Is there a gap in a qubit chain with the move 1011 ↔ 1100?

Each site of an infinite chain has the states |0⟩, |1⟩, and H = Σhᵢ, where hᵢ acts on 4 consecutive sites as P₁ + 2P₂, with orthogonal projectors on
P₁: 2|1011⟩ − |1100⟩
P₂: the span of |0110⟩, |1000⟩
Bound Δ, the infimum of the positive spectrum over all finite defects and domain walls between zero-energy states.

All bounds are rounded outwards (lower ones down, upper ones up). The percentage width comes from the printed bounds.

Up to period 3, the repeating patterns on which no term acts are 0, 1, 01 and 001.

Upper bounds. H maps a finite defect in such patterns only to other shapes and positions of it, and any positive level among these is at least Δ. A search of hundreds of defects for low levels gave these examples:
- …000 10 111… and …000 1100 111… form a closed class, which stays in place. On it 5H = [[4,−2], [−2,11]]. Here the lowest level is (15 − √65)/10 ≤ 0.6938.
- …000 110 111… and …000 11100 111… form a closed class, which stays in place. On it 5H = [[14,−2], [−2,1]]. Here the lowest level is (15 − √185)/10 ≤ 0.1399.
- …111 000 111…, …111 0110 111…, …111 011100 111… and …111 00100 111… form a closed class, which stays in place. On it 5H = [[11,−2,0,0], [−2,18,−2,0], [0,−2,5,−2], [0,0,−2,1]]. Here the lowest level is at most 0.0273802, a root of 25x⁴ − 175x³ + 365x² − 229x + 6.

On 5 sites, h₁+h₂ splits the strings on which it acts into connected classes:
00110 (and 4 more with this spectrum): 2
01011 01100: [[4,−2], [−2,11]]/5, characteristic polynomial 5x² − 15x + 8, eigenvalues (15 − √65)/10, (15 + √65)/10
10110 11000: [[14,−2], [−2,11]]/5, eigenvalues 2, 3
10111 11001 (and 1 more with this spectrum): [[4,−2], [−2,1]]/5, eigenvalues 0, 1

On 7 sites, h₁+h₂+h₃+h₄ has these lowest classes:
0000110 (and 25 more with this spectrum): 2
0001011 0001100 (and 5 more with this spectrum): [[4,−2], [−2,11]]/5, characteristic polynomial 5x² − 15x + 8, eigenvalues (15 − √65)/10, (15 + √65)/10
0011011 0011100 (and 1 more with this spectrum): [[14,−2], [−2,1]]/5, characteristic polynomial 5x² − 15x + 2, eigenvalues (15 − √185)/10, (15 + √185)/10
0101011 0101100 0110000: [[4,−2,0], [−2,15,−2], [0,−2,21]]/5, characteristic polynomial 25x³ − 200x² + 451x − 232, eigenvalues 0.728, 2.95, 4.33
0111011 0111100 (and 6 more with this spectrum): [[4,−2], [−2,1]]/5, eigenvalues 0, 1
1010111 1011001 1100001 (and 1 more with this spectrum): [[4,−2,0], [−2,15,−2], [0,−2,11]]/5, characteristic polynomial 25x³ − 150x² + 261x − 120, eigenvalues 0.726, 2.05, 3.22
1011010 1100010 (and 2 more with this spectrum): [[14,−2], [−2,11]]/5, eigenvalues 2, 3
1011011 1011100 1100011 1100100: [[18,−2,−2,0], [−2,5,0,−2], [−2,0,11,0], [0,−2,0,1]]/5, characteristic polynomial 25x⁴ − 175x³ + 365x² − 229x + 6, eigenvalues 0.0274, 1.11, 2.10, 3.76

Lower bounds. Let εₘ be the least nonzero level of m consecutive terms with open ends. Terms more than 3 apart commute, so their products are ≥ 0, and ‖h‖ ≤ 2. Squaring the block and adding its translates, as Knabe did, then gives Δ ≥ (mεₘ − 3² × 2)/(m − 3), which no length below makes positive. More flexibly, a semidefinite program makes Σᵢⱼhᵢhⱼ/(m − |i − j|) − γΣhᵢ/m + Y⊗1 − 1⊗Y ≥ 0 on the block, where Y acts on the excited states of m − 1 terms, within each class of strings that they connect. Over all translates Y cancels and only distant products are missing, so H² ≥ γH and Δ ≥ γ.
m | largest matrix | εₘ ≥ | in the class of | unknowns in Y | γ | seconds
4 | 4 | 0.0273 | 1011011 | 40 | fails (≈ −0.48) | 0.06
5 | 4 | 0.0273 | 10110111 | 110 | fails (≈ −0.48) | 0.1
6 | 6 | 0.0273 | 101101110 | 274 | none | 0.2
7 | 8 | 0.0273 | 0111011011 | 657 | none | 0.4
8 | 9 | 0.0273 | 00111011011 | 1537 | 0.0262 | 6
9 | 12 | 0.0273 | 000111011011 | 3544 | 0.0273801 | 18

What mattered at m = 8. Each version of that inequality is limited by a worst block state (uncertified), whose products at distance 0, 1, … add up to about the best γ, in units of its energy. With Y = 0 it has 4, 7, 6, 22, 18, 16, 11, 16% of its energy on successive terms (averaged over degenerate states), whereas Y forces equal shares.
version | % of its energy in the leading parts of h | products by distance | γ
Y = 0 | P₁: 82, P₂: 18 | 1.178, 0.277, −1.136, −0.853, ≈0, ≈0, ≈0, ≈0 | none
no products beyond distance 3 | P₁: 68, P₂: 32 | 1.324, 0.002, −1.057, −0.347 | none
full | P₁: 86, P₂: 14 | 1.1433, 0.1850, −0.7835, −0.5610, 0.0003, 0.0315, 0.0105, ≈0 | 0.0262

So 0.0273801 ≤ Δ ≤ 0.0273802, a width of under 0.001% of the upper bound.